Free energy of the spin-½ XY antiferromagnet in a field on the Cairo pentagonal lattice at T = 5

The infinite Cairo pentagonal lattice has sites A to F in each cell (x,y). The bonds are A–B, A–C, A–E(0,−1), B–C(1,0), B–D, B–F(0,−1), C–E, D–E, D–F, E–F(−1,0) and their translates, where a bare letter means cell 0. Each site has Pauli matrices X, Y, Z, and H is the sum of XᵢXⱼ + YᵢYⱼ over bonds and −2 Zᵢ over sites. Bound f = −T ln tr e^(−H/T) per site.

Bounds are rounded outwards (lower ones down, upper ones up). Gaps and their scale Δ come from the printed numbers, and Δ is rounded up.

Cover the lattice with copies of a tile of N sites. The product of their Gibbs states gives Nf ≤ −T ln tr e^(−H_tile/T) + ⟨cut bonds⟩ (Gibbs–Bogoliubov). For a lower bound, put bonds related by H's symmetries in one class, and divide each coupling in the tile by the share of its class that the tiles keep. H is then the mean of that tiling's symmetric images, and as f is concave in H, Nf is at least the scaled tile's free energy.

The tile 1 = F(−1,0), 2 = A, 3 = B, 4 = C, 5 = D, 6 = E has the trace e^(12/5) + e^(2.34) + e^(2.25) + e^(2.03) + e^(1.91) + … ≈ 125.08, and the cut bonds average zero, so f ≤ −4.0241. Scaling 2–3, 3–5, 1–6, 4–6, 5–6 by 8/5 and 2–4 by 2 makes the trace e^(2.84) + e^(2.84) + e^(2.69) + e^(2.68) + e^(12/5) + … ≈ 177.2, so f ≥ −4.3144.

These are the bounds from the most compact tiles found, with times that leave out that search.
N | bonds kept | f ≥ | f ≤ | time
6 | 6 of 10 | −4.3144 | −4.0241 | 0.02 s
12 | 14 of 20 | −4.2483 | −4.0516 | 2 s

Now order the sites by y, then x, then letter. Give each a shield, a few earlier sites, and let h be its bonds to earlier sites plus its field. By strong subadditivity, f is at least the mean over sites of ⟨h⟩ − T[S(site and shield) − S(shield)]. Each term alone is at least −T ln λmax(R), where R is e^(−h/T) traced over the site.
A has the earlier neighbour E(0,−1), and R has eigenvalues 2.234, 2.256. Its shield then grows by F(0,−1), B(−1,0), F(−1,0).
B has the earlier neighbours A, F(0,−1), and R has eigenvalues 2.162, 2.309, 2.353, 2.500. Its shield then grows by F(−1,0), E(1,−1).
C has the earlier neighbours A, B(−1,0), and R has eigenvalues 2.162, 2.309, 2.353, 2.500. Its shield then grows by F(−1,0), B.
D has the earlier neighbour B, and R has eigenvalues 2.234, 2.256. Its shield then grows by F(−1,0), C, F(1,−1).
E has the earlier neighbours D, C, F(−1,0), and R has eigenvalues 2.234 (×2), 2.256 (×2), 2.385, 2.452, 2.753, 2.776. Its shield then grows by E(−1,0).
F has the earlier neighbour D, and R has eigenvalues 2.234, 2.256. Its shield then grows by E, B, F(1,−1).
So −(5/6) ln(2.256 × 2.500 × 2.500 × 2.256 × 2.776 × 2.256) gives f ≥ −4.42. The Markov entropy decomposition instead minimizes that mean over density matrices that agree wherever their images under H's symmetries overlap, with shields grown to k sites. Its gap to the best tiling's f ≤ −4.0516 is given relative to Δ = 0.673, the most that the best lower bound lets f lie below −T ln 2.
k | unknown averages | f ≥ | gap/Δ | time
1 | 38 | −4.2442 | 29% | 0.2 s
2 | 48 | −4.1482 | 14% | 0.2 s
3 | 150 | −4.1405 | 13% | 0.3 s
4 | 708 | −4.1385 | 13% | 1 s

These are some uncertified averages in the density matrices that attain those bounds, with a dash where none of them holds the sites.
average | k = 1 | k = 2 | k = 4
⟨XX⟩ on A, B | −0.234 | −0.179 | −0.168
⟨XX⟩ on A, C | −0.222 | −0.173 | −0.167
⟨Z⟩ on A | 0.331 | 0.344 | 0.345
⟨Z⟩ on B | 0.321 | 0.331 | 0.333
⟨XX⟩ on A, F(0,−1) | 0.496 | 0.074 | 0.028
⟨XX⟩ on E(0,−1), F(0,−1) | 0.507 | 0.048 | 0.027
⟨XX⟩ on D, F(−1,0) | 0.492 | 0.092 | 0.032
⟨XX⟩ on B, F(−1,0) | – | −0.328 | −0.003

With translations as the only lattice symmetry, k = 3 gives −4.1459. For comparison, the high-temperature series −T ln 2 − (11/3)T⁻¹ + (173/18)T⁻³ is no bound. It is set beside the bounds on f here.
T | k = 3 ≥ | tiles ≤ | series
20 | −14.046 | −14.020 | −14.045
10 | −7.291 | −7.241 | −7.289
5 | −4.141 | −4.051 | −4.122
5/2 | −2.861 | −2.721 | −2.584
5/4 | −2.431 | −2.258 | 1.121